A ground-state mean from energy bounds: the Ising model in a tilted field on an infinite chain of corner-sharing squares

Each site has a spin ½ with Pauli matrices X, Y, Z, and a string is a product of these. H is the sum of h over all shifts of the site numbers by multiples of 3. Its ground-state energy is e₀ for each copy of h. Enclose ⟨O⟩ in any ground state that those shifts leave unchanged, for
  (a) h = −Z₁Z₂ − Z₁Z₃ − Z₂Z₄ − Z₃Z₄ − 5X₁ − X₂ − X₃ − Z₁ − Z₂ − Z₃
    O = Z₁ + Z₂ + Z₃
  (b) h = −2Z₁Z₂ − 2Z₁Z₃ − 3Z₂Z₄ − 3Z₃Z₄ − 2X₁ − 5X₂ − 5X₃ − Z₁ − Z₂ − Z₃
    O = X₁ + X₂ + X₃

Bounds are rounded outwards (lower ones down, upper ones up). Percentages come from the rounded numbers as printed.

(a) For an upper bound, take these blocks side by side (unnormalized, with Z = 1 on ↑), repeated every three sites:
  5|↑⟩ + 2|↓⟩ on site 1, with ⟨X₁⟩ = 20/29, ⟨Z₁⟩ = 21/29
  5|↑⟩ + |↓⟩ on site 2, with ⟨X₂⟩ = 5/13, ⟨Z₂⟩ = 12/13
  5|↑⟩ + |↓⟩ on site 3, with ⟨X₃⟩ = 5/13, ⟨Z₃⟩ = 12/13
A term's mean is the product of its parts' means in the blocks. This gives ⟨h⟩ = −(21/29)·(12/13) − (21/29)·(12/13) − (12/13)·(21/29) − (12/13)·(21/29) − 5·(20/29) − 5/13 − 5/13 − 21/29 − 12/13 − 12/13 = −123/13 ≤ −9.4615.

From here on, consider only states that H's shifts leave unchanged, so that a string and its shifts have the same mean. If K = h + λO has ⟨K⟩ ≥ L in every such state, then in a ground state λ⟨O⟩ is at least L minus the trial energy.

For λ = 1, K = −Z₁Z₂ − Z₁Z₃ − Z₂Z₄ − Z₃Z₄ − 5X₁ − X₂ − X₃. On any set of mutually anticommuting strings P, Σ⟨P⟩² ≤ 1, because the operator Σ⟨P⟩P has the mean Σ⟨P⟩² and squares to that same number. These inequalities can be added with weights. The weighted sets
  5 × {Z₁Z₂, X₁}
  5 × {Z₁Z₃, X₁}
  3 × {Z₂Z₄, X₂}
  2 × {Z₂Z₄, X₄}
  3 × {Z₃Z₄, X₃}
  2 × {Z₃Z₄, X₄}
add up to 5⟨Z₁Z₂⟩² + 5⟨Z₁Z₃⟩² + 5⟨Z₂Z₄⟩² + 5⟨Z₃Z₄⟩² + 14⟨X₁⟩² + 3⟨X₂⟩² + 3⟨X₃⟩² ≤ 20. By Cauchy–Schwarz, with each squared coupling divided by its coefficient in that sum,
  ⟨K⟩² ≤ 20·(1/5 + 1/5 + 1/5 + 1/5 + 25/14 + 1/3 + 1/3) = 1366/21,
so ⟨O⟩ ≥ (−√(1366/21) + 9.4615) ≥ 1.396.

For λ = −2, K = −Z₁Z₂ − Z₁Z₃ − Z₂Z₄ − Z₃Z₄ − 5X₁ − X₂ − X₃ − 3Z₁ − 3Z₂ − 3Z₃. The weighted sets
  6 × {X₁, Z₁}
  5 × {X₂, Z₂}
  2 × {Z₁Z₂, X₁}
  5 × {X₃, Z₃}
  2 × {Z₁Z₃, X₁}
  2 × {Z₂Z₄, X₄}
  2 × {Z₃Z₄, X₄}
add up to 2⟨Z₁Z₂⟩² + 2⟨Z₁Z₃⟩² + 2⟨Z₂Z₄⟩² + 2⟨Z₃Z₄⟩² + 14⟨X₁⟩² + 5⟨X₂⟩² + 5⟨X₃⟩² + 6⟨Z₁⟩² + 5⟨Z₂⟩² + 5⟨Z₃⟩² ≤ 24. By Cauchy–Schwarz,
  ⟨K⟩² ≤ 24·(1/2 + 1/2 + 1/2 + 1/2 + 25/14 + 1/5 + 1/5 + 9/6 + 9/5 + 9/5) = 1560/7,
so ⟨O⟩ ≤ (√(1560/7) − 9.4615)/2 ≤ 2.734.

Hence 1.396 ≤ ⟨O⟩ ≤ 2.734, which is 22% of [−3, 3]. Numerically (uncertified, on a ring of 12 sites) ⟨O⟩ ≈ 2.496.

(b) For an upper bound, take these blocks side by side, repeated every three sites:
  7|↑⟩ + |↓⟩ on site 1, with ⟨X₁⟩ = 7/25, ⟨Z₁⟩ = 24/25
  3|↑⟩ + |↓⟩ on site 2, with ⟨X₂⟩ = 3/5, ⟨Z₂⟩ = 4/5
  3|↑⟩ + |↓⟩ on site 3, with ⟨X₃⟩ = 3/5, ⟨Z₃⟩ = 4/5
This gives ⟨h⟩ = −2·(24/25)·(4/5) − 2·(24/25)·(4/5) − 3·(4/5)·(24/25) − 3·(4/5)·(24/25) − 2·(7/25) − 5·(3/5) − 5·(3/5) − 24/25 − 4/5 − 4/5 = −84/5 = −16.8.

For λ = 3/2, K = −2Z₁Z₂ − 2Z₁Z₃ − 3Z₂Z₄ − 3Z₃Z₄ − (1/2)X₁ − (7/2)X₂ − (7/2)X₃ − Z₁ − Z₂ − Z₃. The weighted sets
  1 × {X₁, Z₁}
  1 × {X₂, Z₂}
  2 × {Z₁Z₂, X₂}
  1 × {X₃, Z₃}
  2 × {Z₁Z₃, X₃}
  3 × {Z₂Z₄, X₂}
  3 × {Z₃Z₄, X₃}
add up to 2⟨Z₁Z₂⟩² + 2⟨Z₁Z₃⟩² + 3⟨Z₂Z₄⟩² + 3⟨Z₃Z₄⟩² + ⟨X₁⟩² + 6⟨X₂⟩² + 6⟨X₃⟩² + ⟨Z₁⟩² + ⟨Z₂⟩² + ⟨Z₃⟩² ≤ 13. By Cauchy–Schwarz,
  ⟨K⟩² ≤ 13·(4/2 + 4/2 + 9/3 + 9/3 + (1/4)/1 + (49/4)/6 + (49/4)/6 + 1 + 1 + 1) = 676/3,
so ⟨O⟩ ≥ (−√(676/3) + 16.8)/(3/2) ≥ 1.192.

For λ = −4, K = −2Z₁Z₂ − 2Z₁Z₃ − 3Z₂Z₄ − 3Z₃Z₄ − 6X₁ − 9X₂ − 9X₃ − Z₁ − Z₂ − Z₃. The weighted sets
  1 × {X₁, Z₁}
  1 × {X₂, Z₂}
  1 × {Z₁Z₂, X₁}
  1 × {Z₁Z₂, X₂}
  1 × {X₃, Z₃}
  1 × {Z₁Z₃, X₁}
  1 × {Z₁Z₃, X₃}
  3 × {Z₂Z₄, X₂}
  3 × {Z₃Z₄, X₃}
add up to 2⟨Z₁Z₂⟩² + 2⟨Z₁Z₃⟩² + 3⟨Z₂Z₄⟩² + 3⟨Z₃Z₄⟩² + 3⟨X₁⟩² + 5⟨X₂⟩² + 5⟨X₃⟩² + ⟨Z₁⟩² + ⟨Z₂⟩² + ⟨Z₃⟩² ≤ 13. By Cauchy–Schwarz,
  ⟨K⟩² ≤ 13·(4/2 + 4/2 + 9/3 + 9/3 + 36/3 + 81/5 + 81/5 + 1 + 1 + 1) = 3731/5,
so ⟨O⟩ ≤ (√(3731/5) − 16.8)/4 ≤ 2.630.

Hence 1.192 ≤ ⟨O⟩ ≤ 2.630, which is 24% of [−3, 3]. Numerically ⟨O⟩ ≈ 1.561.